From DQG towards DQG+T1+T2, one inequality at a time: cyclopropanone (C₃H₄O) with C1–C2 and C1–C3 at 1.9 Å, (8e, 8o)

The model geometry is C2v, with these bond lengths in Å: C1–O 1.19; C1–C2, C1–C3 1.46; C2–C3 1.54; C2–H1, C2–H2, C3–H3, C3–H4 1.08. Angle: H1–C2–C3 118°. Dihedrals: C1–C2–C3–H3 −108°, O–C1–C2–C3 180°. From there C1–C2 and C1–C3 are set to 1.9 Å, with the other exactly given coordinates fixed. H is the Coulomb Hamiltonian of 8 electrons in the 8 natural orbitals of a ¹A₁ CASSCF/6-31G solution, with 11 inner orbitals (6 a₁, 1 a₂, 1 b₁, 3 b₂) kept full. This finite model is defined by its integrals in double precision, and its lower bounds say nothing about the continuum.

Orbitals (C2v labels; main atomic weights):
1 (a₁): σ(C2–C3); C2/C3 2p 75%, C2/C3 2s 18%
2 (a₁): σ(C1–C2, C1–C3); C2/C3 2p 48%, C1 2s 32%
3 (b₁): π(C1–O); O 2p 64%, C1 2p 36%
4 (b₂): mixed; C2/C3 2p 49%, C1 2p 41%
5 (a₁): σ*(C1–C2, C1–C3); C2/C3 2p 49%, C1 2s 32%
6 (b₁): π*(C1–O); C1 2p 63%, O 2p 36%
7 (b₂): mixed; C1 2p 46%, C2/C3 2p 43%
8 (b₂): σ*(C2–C3); C2/C3 2p 65%, C2/C3 2s 32%

The determinant Φ with occupations |22220000⟩ lies at −190.5129 hartree. E is H's lowest singlet eigenvalue, in millihartree (mEh) from there, and −E will be called the correlation energy. Starting from the DQG lower bound, how much does each short violated inequality of type T1 or T2 buy?

Energy bounds are rounded outwards (lower ones down, upper ones up). The gaps and percentages that follow come from the printed numbers.

⟨H⟩ is linear in the one- and two-electron density matrices (the moments), so its minimum under conditions that every state obeys is a lower bound, here certified in interval arithmetic. The minimizing moments are called the optimum. With annihilators a, occupations n = a†a and their total N, ⟨B†B⟩ ≥ 0 for any linear combination B of monomials aa (D), a†a† (Q) or a†a (G). For aaa (T1) or a†aa (T2), the three-electron terms cancel in ⟨B†B + BB†⟩ ≥ 0. The moments are spin-invariant, and obey the sum rules ⟨X(N − 8)⟩ = ⟨XS_z⟩ = 0 for X = 1 or a†a.

Full CI (480 ¹A₁ functions) gives a state Ψ with the leading weights |22220000⟩ 0.856, |22020200⟩ 0.036, |21211010⟩ 0.032, |22200020⟩ 0.018, |22202000⟩ 0.018, |20222000⟩ 0.0092 and occupations 1.976, 1.929, 1.912, 1.879, 0.107, 0.089, 0.083, 0.026. Ψ proves E ≤ −145.800 and is numerically exact, so a lower bound's gap to that is its own slack. DQG gives E ≥ −161.87, a gap of 11% of the correlation energy, and DQG+T1+T2 gives E ≥ −146.628 (0.57%, in 3.3 s). Each step below finds a few monomials that expose a violation in the last optimum, imposes the condition on all their combinations (a small block of its matrix), and minimizes again. Progress is given as a share of the way from DQG to DQG+T1+T2. Moments are uncertified, and those of the DQG optimum include the occupations 1.970, 1.917, 1.903, 1.862, 0.122, 0.100, 0.096, 0.031.

Step 1. The optimum violates T1 on orbitals 2 [σ(C1–C2, C1–C3)], 3 [π(C1–O)], 5 [σ*(C1–C2, C1–C3)] and 6 [π*(C1–O)]. Take B₁ = a₅↓a₅↑a₃↑ and B₂ = a₆↓a₅↑a₂↑ (braces are anticommutators).
rounded mean of | Ψ | DQG
{B₁†, B₁} = n₃↑n₅↑n₅↓ + (1−n₃↑)(1−n₅↑)(1−n₅↓) = 1 − n₃↑ − n₅↑ − n₅↓ + n₃↑n₅↑ + n₃↑n₅↓ + n₅↑n₅↓ | 0.0677 | 0.0650
{B₂†, B₂} = n₂↑n₅↑n₆↓ + (1−n₂↑)(1−n₅↑)(1−n₆↓) | 0.0124 | 0.0008
{B₁†, B₂} = [n₅↑ + (1−n₅↑)]a†₃↑a†₅↓a₆↓a₂↑ = a†₃↑a†₅↓a₆↓a₂↑ | −0.0126 | −0.0215
In the last column the cross term's size exceeds the Cauchy–Schwarz limit √(0.0650×0.0008) = 0.0072. For B = B₁ + 2B₂, ⟨B†B + BB†⟩ = 0.0650 + 4×0.0008 − 4×0.0215 = −0.0178, against 0.0669 in Ψ. Then E ≥ −161.73, up by 0.14, and 0.9% of the way.

Step 2. The optimum violates T2 on orbitals 2 [σ(C1–C2, C1–C3)], 3 [π(C1–O)], 5 [σ*(C1–C2, C1–C3)] and 6 [π*(C1–O)]. Take B₁ = a†₅↓a₆↑a₂↑ and B₂ = a†₆↓a₆↑a₃↑.
rounded mean of | Ψ | after step 1
{B₁†, B₁} = n₂↑(1−n₅↓)n₆↑ + (1−n₂↑)n₅↓(1−n₆↑) = n₅↓ − n₂↑n₅↓ + n₂↑n₆↑ − n₅↓n₆↑ | 0.055 | 0.052
{B₂†, B₂} = n₃↑n₆↑(1−n₆↓) + (1−n₃↑)(1−n₆↑)n₆↓ | 0.004 | 0.002
{B₁†, B₂} = −[n₆↑ + (1−n₆↑)]a†₂↑a†₆↓a₅↓a₃↑ = −a†₂↑a†₆↓a₅↓a₃↑ | 0.013 | 0.021
In the last column the cross term's size exceeds the Cauchy–Schwarz limit √(0.052×0.002) = 0.010. For B = B₁ − 2B₂, ⟨B†B + BB†⟩ = 0.052 + 4×0.002 − 4×0.021 = −0.024, against 0.019 in Ψ. Then E ≥ −161.08, up by 0.65, and 5.2% of the way.

Step 3. The optimum violates T2 on orbitals 1 [σ(C2–C3)], 2 [σ(C1–C2, C1–C3)], 3 [π(C1–O)] and 5 [σ*(C1–C2, C1–C3)]. Take B₁ = a†₃↓a₅↑a₁↑ and B₂ = a†₃↓a₅↑a₂↑.
rounded mean of | Ψ | after step 2
{B₁†, B₁} = n₁↑(1−n₃↓)n₅↑ + (1−n₁↑)n₃↓(1−n₅↑) = n₃↓ − n₁↑n₃↓ + n₁↑n₅↑ − n₃↓n₅↑ | 0.013 | 0.006
{B₂†, B₂} = n₂↑(1−n₃↓)n₅↑ + (1−n₂↑)n₃↓(1−n₅↑) | 0.010 | 0.000
{B₁†, B₂} = [(1−n₃↓)n₅↑ − n₃↓(1−n₅↑)]a†₁↑a₂↑ = −(n₃↓ − n₅↑)a†₁↑a₂↑ | −0.003 | −0.008
In the last column B₂ has a mean square of about zero, which by Cauchy–Schwarz leaves no room for such a cross term. For B = B₁ + B₂, ⟨B†B + BB†⟩ = 0.006 + 0.000 − 2×0.008 = −0.010, against 0.017 in Ψ. Then E ≥ −161.00, up by 0.08, and 5.7% of the way.

Step 4. The optimum violates T2 on orbitals 3 [π(C1–O)], 4 [mixed] and 6 [π*(C1–O)]. For B = a†₄↓a₆↑a₃↑, {B†, B} = n₃↑(1−n₄↓)n₆↑ + (1−n₃↑)n₄↓(1−n₆↑) = n₄↓ − n₃↑n₄↓ + n₃↑n₆↑ − n₄↓n₆↑ has the mean 0.001 in Ψ, but −0.005 in that optimum. Then E ≥ −160.91, up by 0.09, and 6.3% of the way.

Step 5. The optimum violates T1 on orbitals 2 [σ(C1–C2, C1–C3)], 5 [σ*(C1–C2, C1–C3)] and 7 [mixed]. For B = a₇↑a₅↑a₂↑, {B†, B} = n₂↑n₅↑n₇↑ + (1−n₂↑)(1−n₅↑)(1−n₇↑) = 1 − n₂↑ − n₅↑ − n₇↑ + n₂↑n₅↑ + n₂↑n₇↑ + n₅↑n₇↑ has the mean 0.003 in Ψ, but −0.004 in that optimum. Then E ≥ −160.85, up by 0.06, and 6.7% of the way.

Step 6. The optimum violates T2 on orbitals 2 [σ(C1–C2, C1–C3)], 4 [mixed] and 6 [π*(C1–O)]. Take B₁ = a†₂↓a₄↑a₂↑ and B₂ = a†₆↓a₆↑a₄↑.
rounded mean of | Ψ | after step 5
{B₁†, B₁} = n₂↑(1−n₂↓)n₄↑ + (1−n₂↑)n₂↓(1−n₄↑) = n₂↓ − n₂↑n₂↓ + n₂↑n₄↑ − n₂↓n₄↑ | 0.0063 | 0.0002
{B₂†, B₂} = n₄↑n₆↑(1−n₆↓) + (1−n₄↑)(1−n₆↑)n₆↓ | 0.0028 | −0.0010
{B₁†, B₂} = −[n₄↑ + (1−n₄↑)]a†₂↑a†₆↓a₆↑a₂↓ = −a†₂↑a†₆↓a₆↑a₂↓ | 0.0003 | −0.0031
The last column's −0.0010 for B₂ is already impossible, and the cross term makes it worse. For B = B₁ + B₂, ⟨B†B + BB†⟩ = 0.0002 − 0.0010 − 2×0.0031 = −0.0070, against 0.0097 in Ψ. Then E ≥ −160.82, up by 0.03, and 6.9% of the way.

Step 7. The optimum violates T1 on orbitals 3 [π(C1–O)], 4 [mixed], 6 [π*(C1–O)] and 7 [mixed]. Take B₁ = a₆↓a₆↑a₄↑ and B₂ = a₇↓a₆↑a₃↑.
rounded mean of | Ψ | after step 6
{B₁†, B₁} = n₄↑n₆↑n₆↓ + (1−n₄↑)(1−n₆↑)(1−n₆↓) = 1 − n₄↑ − n₆↑ − n₆↓ + n₄↑n₆↑ + n₄↑n₆↓ + n₆↑n₆↓ | 0.096 | 0.102
{B₂†, B₂} = n₃↑n₆↑n₇↓ + (1−n₃↑)(1−n₆↑)(1−n₇↓) | 0.002 | 0.000
{B₁†, B₂} = [n₆↑ + (1−n₆↑)]a†₄↑a†₆↓a₇↓a₃↑ = a†₄↑a†₆↓a₇↓a₃↑ | 0.010 | 0.020
In the last column B₂ has a mean square of about zero, which by Cauchy–Schwarz leaves no room for such a cross term. For B = B₁ − 4B₂, ⟨B†B + BB†⟩ = 0.102 + 16×0.000 − 8×0.020 = −0.058, against 0.048 in Ψ. Then E ≥ −160.72, up by 0.10, and 7.5% of the way.

Step 8. The optimum violates T2 on orbitals 2 [σ(C1–C2, C1–C3)], 3 [π(C1–O)] and 6 [π*(C1–O)]. Take B₁ = a†₆↑a₃↑a₂↑ and B₂ = a†₂↓a₆↓a₃↑.
rounded mean of | Ψ | after step 7
{B₁†, B₁} = n₂↑n₃↑(1−n₆↑) + (1−n₂↑)(1−n₃↑)n₆↑ = n₆↑ + n₂↑n₃↑ − n₂↑n₆↑ − n₃↑n₆↑ | 0.923 | 0.928
{B₂†, B₂} = (1−n₂↓)n₃↑n₆↓ + n₂↓(1−n₃↑)(1−n₆↓) | 0.001 | −0.001
{B₁†, B₂} = −[n₃↑ + (1−n₃↑)]a†₂↑a†₂↓a₆↓a₆↑ = −a†₂↑a†₂↓a₆↓a₆↑ | 0.021 | 0.058
The last column's −0.001 for B₂ is already impossible, and the cross term makes it worse. For B = B₁ − 10B₂, ⟨B†B + BB†⟩ = 0.928 − 100×0.001 − 20×0.058 = −0.332, against 0.603 in Ψ. Then E ≥ −160.51, up by 0.21, and 8.9% of the way.

Some later steps, taken in the same way:
step | type | the block's lowest eigenvalue | E ≥ | of the way | gap over −E
10 | T2 | −0.0036 | −160.39 | 9.7% | 10%
15 | T2 | −0.0023 | −159.83 | 13% | 9.6%
20 | T1 | −0.0031 | −159.63 | 15% | 9.5%
30 | T2 | −0.0019 | −159.07 | 18% | 9.1%
40 | T1 | −0.0021 | −158.74 | 21% | 8.9%

At step 10, withdrawing the block of step 1, 2, 3, 4, 5, 6, 7 or 8 would cost under 0.01, 0.80, under 0.01, under 0.01, 0.10, 0.02, 0.12 or 0.27 mEh. After step 40, the whole matrices still have an eigenvalue of −0.0095 in T1 and −0.014 in T2.